Random springs in a harmonic fluorite lattice: the zero-point energy

Atoms of mass 1 on the infinite fluorite lattice (fcc A sites, bonded to B sites in all the tetrahedral holes) have one displacement x each. An A site (1/3 of all) has 8 neighbours, and a B site has 4 neighbours. A bond costs ½K(x_i − x_j)², with K = 1. Independently, with probability 1/2, each bond has its stiffness multiplied by 1/9.
Bound the quantum ground-state energy per atom, e, with ħ = 1.

Bounds and ranges, including those in percent, are rounded outwards (lower ends down, upper ends up). Gaps and other percentages come from the printed bounds.

Let ξ = 1 or 1/9 be the factor on a bond's stiffness, so that ξ_k = ⟨ξᵏ⟩ = 5/9, 41/81, 365/729, 3281/6561, 29525/59049. With D the force-constant matrix in mass-weighted coordinates, e = ½ tr √D per atom. This is 1.10823 to 1.10829 if every ξ = 1, and 0.36941 to 0.36943 if every ξ = 1/9. It is jointly concave in the ξ's and, as a trace norm, jointly convex in their square roots. By Jensen's inequality, the uniform crystal with ξ = 5/9 gives e ≤ 0.8261, and that with ξ = 4/9 = ⟨√ξ⟩² gives e ≥ 0.7388. The latter is also the energy of two pure domains, up to rounding.

At most μ₀ = 1 mode per atom can have ω > 0. The moments μ_k = tr Dᵏ per atom are sums over closed walks on the springs. Staying on one has the weight K(1/m_i + 1/m_j), and stepping to another at the same atom ±K/m. Using one bond j times brings a factor ξ_j:
μ₁ = (16/3)ξ₁ = 80/27
μ₂ = (32/3)ξ₂ + (80/3)ξ₁² = 368/27
μ₃ = (64/3)ξ₃ + 160ξ₁ξ₂ + 128ξ₁³ = 169760/2187
μ₄ = (128/3)ξ₄ + (1280/3)ξ₁ξ₃ + 240ξ₂² + 1504ξ₁²ξ₂ + 592ξ₁⁴ = 3233696/6561
μ₅ = (256/3)ξ₅ + (3200/3)ξ₁ξ₄ + (4000/3)ξ₂ξ₃ + 4960ξ₁²ξ₃ + 5600ξ₁ξ₂² + 11040ξ₁³ξ₂ + 2560ξ₁⁵ ≈ 3334.171

Now 2e sums ω over the modes, and μ_k sums ω²ᵏ. By Hölder's inequality, e ≤ ½√(μ₀μ₁) ≤ 0.8607 and e ≥ ½√(μ₁³/μ₂) ≥ 0.6907. Polynomials that are nonnegative for ω ≥ 0 and have no odd power beyond ω, summed over the modes, do better:
(ω − 1)²(ω − 2.5)²(ω² + 7ω + 14.75) = ω⁶ − 17ω⁴ + 138.1875ω² − 214.375ω + 92.1875 ≥ 0, so 428.75e ≤ 92.1875μ₀ + 138.1875μ₁ − 17μ₂ + μ₃, or e ≤ 0.8107.
ω(ω − 1.5)²(ω − 2.5)²(316ω³ + 2528ω² + 7201ω + 7680) = 316ω⁸ − 5597ω⁶ + 36387.25ω⁴ − 129135.9375ω² + 108000ω ≥ 0, so 216000e ≥ 129135.9375μ₁ − 36387.25μ₂ + 5597μ₃ − 316μ₄, or e ≥ 0.7656.

Such polynomials with n double roots need the moments up to μ_2n, and the best roots are Gauss nodes. The moments are exact, from an expansion in the fluctuations of ξ with the listed number of terms.
n | μ_2n/μ_(2n−1) | terms | e ≥ | e ≤ | gap/upper bound | seconds from n − 1 to n
2 | 6.35 | 502 | 0.767 | 0.808 | 5.1% | 0.004
3 | 7.06 | 5898 | 0.7854 | 0.8012 | 2.0% | 0.02
4 | 7.48 | 67575 | 0.7921 | 0.7992 | 0.89% | 0.2
5 | 7.79 | 759367 | 0.7951 | 0.7986 | 0.44% | 3
In all, 0.7951 ≤ e ≤ 0.7986.

The random mixture lies 7.6% to 8.1% above two pure domains. At other probabilities, with n = 4:
probability | μ₁ | μ₂ | e ≥ | e ≤ | excess over domains
0.1 | 656/135 | 31.750 | 1.05092 | 1.05345 | 1.5% to 1.9%
0.25 | 112/27 | 5872/243 | 0.9614 | 0.9651 | 4.0% to 4.6%
0.75 | 16/9 | 464/81 | 0.5932 | 0.6029 | 7.0% to 8.9%
0.9 | 16/15 | 304/135 | 0.4598 | 0.4678 | 3.7% to 5.6%